Error bounds on the dipole moment μ_z of boratabenzene

Boratabenzene, C₅H₆B⁻, is the planar ring BH–CH–CH–CH–CH–CH, numbered 1 to 6 in that order. The ring atoms lie on a circle in the yz plane, with z pointing from its centre to B1 and numbers increasing from +z towards +y, and outside bonds are radial. Its bonds, and their symmetric copies, are B1–C2 = 1.52, C2–C3 = 1.40, C3–C4 = 1.41, B–H = 1.19 and C–H = 1.09 Å. Ĥ is the Coulomb Hamiltonian of 6 π electrons (36 more are frozen) in 6 orbitals: π₁² π₂² π₃² of Hartree–Fock (RHF) in cc-pVDZ, and the 3 virtual π combinations closest to the STO-3G space. Its rounded integrals define a finite-basis problem, not the continuum one. Energies are in mEh, with totals counted from E(RHF) = −217.524 Eh. The Fock levels are π₁ −270 (28% on C4), π₂ −132 (26% each on C3 and C5), π₃ −67 (32% on C4), π₄ 456 (26% each on C2 and C6), π₅ 481 (41% on B1) and π₆ 682 (29% on B1). Percentages are uncertified weights of orbitals on atoms and, below, of vectors in excitations i → a of the RHF determinant (only the largest are listed).

ψ is the lowest of 95 ¹A₁ states (in C₂v), and A is the dipole moment μ_z, Σqz over all charges q, about the centre of nuclear charge (in D). Operators are projected on these states. Atomic orbitals are the valence STO-3G functions, projected on the active orbitals and Löwdin-orthogonalized. Enclose ⟨A⟩ in ψ from the means E, a and standard deviations σ, Δ of Ĥ, A in trial states φ: the normalized Møller–Plesset wavefunctions through a given order. A sharp floor under the second level may be used. Bounds are rounded outwards. Widths are taken from the printed bounds; other table entries, intermediate steps and diagnostics use unrounded values.

As an exception, ratios quoted in the text come from the printed numbers. Bounds on sin θ and the margin after ± are rounded up, and the worst-case cos θ down.

The one-electron matrix of A has the rounded eigenvalues −7.28, −3.48, −3.4, 3.22, 3.32, 6.6, and the frozen electrons add −5.70. Filling the unrounded ones from either end with 3 pairs gives A₋ = −34.1 ≤ A ≤ A₊ = 20.6. Shell by shell, RHF gives −5.700 (frozen electrons) + 2×2.259 (π₁) + 2×0.127 (π₂) − 2×0.990 (π₃) ≈ −2.91. The determinant's Δ² = 2×3.59² (π₃ → π₅) + 2×3.30² (π₂ → π₄) + … ≈ 6.90², and its σ² = 206² is 16% π₂ π₃ → π₄ π₅, 14% π₂² → π₄² and 13% π₁ π₂ → π₄ π₆. The second ¹A₁ level (71% π₃ → π₅), rounded down, is β = 278. A verified Cholesky factorization of Ĥ − β plus a rank-one term proves that only ψ lies below it (this step needs the whole matrix, and is not timed below).

Write ψ = φ cos θ + χ sin θ, with χ ⊥ φ. Any admixture of levels above β adds to the spread of φ's energy, so (Temple, Eckart) tan θ ≤ σ/(β − E), which for order 1 is 85.01/(278 + 43.1): at worst, sin θ = 0.2560 and cos θ = 0.9666. If B ⪰ 0 has mean b in φ, Cauchy–Schwarz gives ⟨B⟩ ≥ ⟨ψ|B|φ⟩²/b ≥ (b cos θ − Δ sin θ)²/b for a positive bracket (Weinhold). Here a = −2.92 and Δ = 6.154. For B = A + 34.1 the bracket is 31.18×0.9666 − 6.154×0.2560 = 28.56, so ⟨A⟩ ≥ −34.1 + 28.56²/31.18 ≈ −8.0. For B = 20.6 − A the bracket is 23.52×0.9666 − 6.154×0.2560 = 21.16, so ⟨A⟩ ≤ 20.6 − 21.16²/23.52 ≈ 1.6. Without Δ, the bound a ± (A₊ − A₋) sin θ = −2.92 ± 14.0 is 2.9 times as wide.

The same steps for each trial state, with the milliseconds taken to find it, give:
φ | dimension | ms | E | σ | a | Δ | sin θ ≤ | lower | upper
RHF | 1 | <0.1 | 0.0 | 206 | −2.91 | 6.90 | 0.596 | −20.1 | 11.4
order 1 | 31 | <0.1 | −43.1 | 85.0 | −2.92 | 6.15 | 0.256 | −8.0 | 1.6
order 2 | 89 | 0.1 | −50.6 | 43.4 | −2.96 | 5.95 | 0.132 | −5.1 | −1.0
order 3 | 95 | 0.1 | −52.5 | 23.5 | −3.01 | 5.87 | 0.0711 | −4.0 | −2.0
order 4 | 95 | 0.2 | −53.1 | 12.9 | −3.05 | 5.83 | 0.0390 | −3.56 | −2.56
order 6 | 95 | 0.2 | −53.3 | 3.83 | −3.11 | 5.80 | 0.0116 | −3.26 | −2.97
order 8 | 95 | 0.3 | −53.3 | 1.05 | −3.139 | 5.79 | 0.00318 | −3.176 | −3.101

The RHF value, −2.9065, is first excluded by order 6, and order 8 proves that correlation in this space lowers ⟨A⟩ by 0.194 to 0.270 D. ⟨A⟩ is negative, as order 2 is the first to prove. The width at order 8 is 31% of 0.241, the distance from RHF's −2.906 to the uncertified true −3.147.

Diagonalization (uncertified) gives E₀ = −53.31 and ⟨A⟩ = −3.1475, and locates the slack. For some of the trial states, the table compares the bound on sin θ that an exact E₀ would allow with the true value, and then shows what the error χ is made of and how much it changes ⟨A⟩:
φ | E − E₀ | Eckart's √((E − E₀)/(β − E₀)) | true sin θ | χ | unsigned cosine of χ and (A − a)φ | linear term, sin 2θ ⟨χ, Aφ⟩ | ⟨A⟩ − a
order 1 | 10 | 0.18 | 0.13 | 82% doubles | 0.13 | −0.20 | −0.23
order 2 | 2.7 | 0.091 | 0.067 | 72% doubles | 0.22 | −0.18 | −0.19
order 3 | 0.77 | 0.049 | 0.036 | 65% doubles | 0.33 | −0.14 | −0.14
order 4 | 0.22 | 0.027 | 0.020 | 59% doubles | 0.42 | −0.096 | −0.096
order 6 | 0.018 | 0.0075 | 0.0056 | 50% doubles | 0.52 | −0.034 | −0.034

At order 2, the bound on sin θ is 2.0 times the truth: it allows for an error only 331 above E₀, while the root-mean-square excitation is 651. For order 2, (A − a)φ is 93% singles and χ mainly doubles, and taking the two as parallel overstates the linear term 4.5-fold.

With order 8's sin θ ≤ 0.00318, other observables are bounded too:
observable | range | RHF | a | Δ | lower | upper
double occupancy of C5, n↑n↓ in its atomic π orbital, averaged over its C₂v images | [0, 1] | 0.2527 | 0.2009 | 0.285 | 0.1991 | 0.2028
C3–C6 spin correlation, the scalar product of the π spins on the two atoms, averaged over its C₂v images | [−0.75, 0.25] | −0.0312 | −0.0610 | 0.230 | −0.0625 | −0.0594